Be³⁺ in a spherical cavity with a screening cloud and a Robin wall: local-energy bounds

In atomic units, H = −½∇² − 4/r + 3 − (4/9)r² acts in the 3D continuum region r < 1.5, with ∂ψ/∂r = −½ψ at r = 1.5. The terms after the first two are the potential of a uniform cloud of charge −3 that fills the ball. Bound E, the second level with ℓ = 0, from both sides. Levels are counted within that sector.

Bounds are rounded outwards (lower ones down, upper ones up). Gaps come from the printed numbers.

Put r = 1.5x and write the radial function as f(x). On 0 < x < 1,
  Hf = [−2x f″ − 4f′ − (24 − 27x + 9x³)f]/(9x).
The boundary condition is f′(1) = −(3/4)f(1). Any such f with one simple node and a bounded local energy e = Hf/f is the second eigenfunction of H − e, with eigenvalue 0, so E lies between the extremes of e. The node is put at x = 7/20. For e to stay finite, f needs f′(0) = −6f(0) (the cusp) and f″(7/20) = −(40/7)f′(7/20).

The simplest choice is f = 879452 − 5276712x + 11512473x² − 11923165x³ + 4553100x⁴ = (7 − 20x)(125636 − 394856x + 516479x² − 227655x³). Then e = (582696 − 4650136x + 6092643x² − 864327x³ − 1549437x⁴ + 682965x⁵)/(376908 − 1184568x + 1549437x² − 682965x³), which is least near x = 0.54 and greatest at x = 1, so −4.77 ≤ E ≤ 5.01.

Degree 5 allows:
  f = (7 − 20x)(8379 − 26334x + 38770x² − 27803x³ + 7664x⁴) = 58653 − 351918x + 798070x² − 970021x³ + 609708x⁴ − 153280x⁵,
  f′ = −351918 + 1596140x − 2910063x² + 2438832x³ − 766400x⁴,
  f″ = 1596140 − 5820126x + 7316496x² − 3065600x³,
  9x·Hf = 452823x − 5374962x² + 19912197x³ − 28459497x⁴ + 12958206x⁵ + 4591629x⁶ − 5487372x⁷ + 1379520x⁸,
  e = (21563 − 194342x + 392937x² − 232537x³ − 47334x⁴ + 83409x⁵ − 22992x⁶)/(25137 − 79002x + 116310x² − 83409x³ + 22992x⁴).
Expand both polynomials in x^j(1 − x)^(6 − j):
j | numerator | denominator | ratio
0 | 21563 | 25137 | 0.86
1 | −64964 | 71820 | −0.90
2 | −255328 | 98355 | −2.60
3 | −172949 | 94551 | −1.83
4 | −7298 | 57660 | −0.13
5 | 20546 | 16809 | 1.22
6 | 704 | 2028 | 0.35
The denominators are positive, so f has no other zero and e is a weighted mean of the ratios. Rows 2 and 5, rounded outwards, prove −2.60 ≤ E ≤ 1.23. Subdivision sharpens that to −1.27 ≤ E ≤ 0.86, with e least near x = 0.47.

Degree 9 does better:
  f = (7 − 20x)(10045 − 31570x + 52631x² − 59253x³ + 49014x⁴ − 30498x⁵ + 13755x⁶ − 4008x⁷ + 560x⁸) = 70315 − 421890x + 999817x² − 1467391x³ + 1528158x⁴ − 1193766x⁵ + 706245x⁶ − 303156x⁷ + 84080x⁸ − 11200x⁹,
  f′ = −421890 + 1999634x − 4402173x² + 6112632x³ − 5968830x⁴ + 4237470x⁵ − 2122092x⁶ + 672640x⁷ − 100800x⁸,
  f″ = 1999634 − 8804346x + 18337896x² − 23875320x³ + 21187350x⁴ − 12732552x⁵ + 4708480x⁶ − 806400x⁷,
  9x·Hf = 26061x − 169254x² + 453288x³ − 872379x⁴ + 1587717x⁵ − 2021571x⁶ + 483417x⁷ + 2556762x⁸ − 3817245x⁹ + 2426004x¹⁰ − 756720x¹¹ + 100800x¹²,
  e = (1241 − 4514x + 8688x² − 16719x³ + 27837x⁴ − 16731x⁵ − 24783x⁶ + 50942x⁷ − 36225x⁸ + 12024x⁹ − 1680x¹⁰)/(30135 − 94710x + 157893x² − 177759x³ + 147042x⁴ − 91494x⁵ + 41265x⁶ − 12024x⁷ + 1680x⁸).
Expand both polynomials in x^j(1 − x)^(10 − j):
j | numerator | denominator | ratio
0 | 1241 | 30135 | 0.0412
1 | 7896 | 206640 | 0.0382
2 | 23907 | 661578 | 0.0361
3 | 39201 | 1292025 | 0.0303
4 | 35502 | 1696443 | 0.0209
5 | 29688 | 1560387 | 0.0190
6 | 23958 | 1015260 | 0.0236
7 | 12347 | 459939 | 0.0268
8 | 3654 | 138468 | 0.0264
9 | 890 | 24921 | 0.0357
10 | 80 | 2028 | 0.0394
Rows 5 and 0 prove 0.0190 ≤ E ≤ 0.0412. Subdivision sharpens that to 0.0240 ≤ E ≤ 0.0412, with e least near x = 0.59.

The next level in the sector is Δ ≈ 7.02 higher. Polynomials that share a numerical solution's node, near x = 0.3501, are fitted to flatten e about its energy. Checked exactly, they give:
degree | lower | upper | gap/Δ | seconds
6 | −0.10 | 0.27 | 0.053 | 0.01
8 | 0.0284 | 0.0338 | 7.7e-4 | 0.02
10 | 0.0308673 | 0.0308743 | 1.0e-6 | 0.03

At E ≈ 0.03087 the eigenfunction's series begins 1 − 6x + 14.2x² − 20.9x³ + 21.8x⁴ − 17.1x⁵, and f/70315 begins 1 − 6x + 14.2x² − 20.9x³ + 21.7x⁴ − 17.0x⁵. The printed f of degree 9 has ⟨r⟩ ≈ 1.109, against 1.108 for the eigenfunction (both uncertified). Its bounds are 0.0025 Δ apart, while its mean energy is only 4.3e-8 Δ above E (from unrounded values). With the node held at 7/20, the fit of degree 10 gives only 0.0291 ≤ E ≤ 0.0390, a gap of 0.0014 Δ.

Local-energy bounds on the same level with ∂ψ/∂r = −σψ at r = 1.5:
σ | lower | upper
0 | −0.4823 | −0.4822
0.7 | 0.2045 | 0.2046
7 | 2.0794 | 2.0795
∞ (ψ = 0) | 2.8481 | 2.8482
The level crosses zero between σ = 0 and 0.7.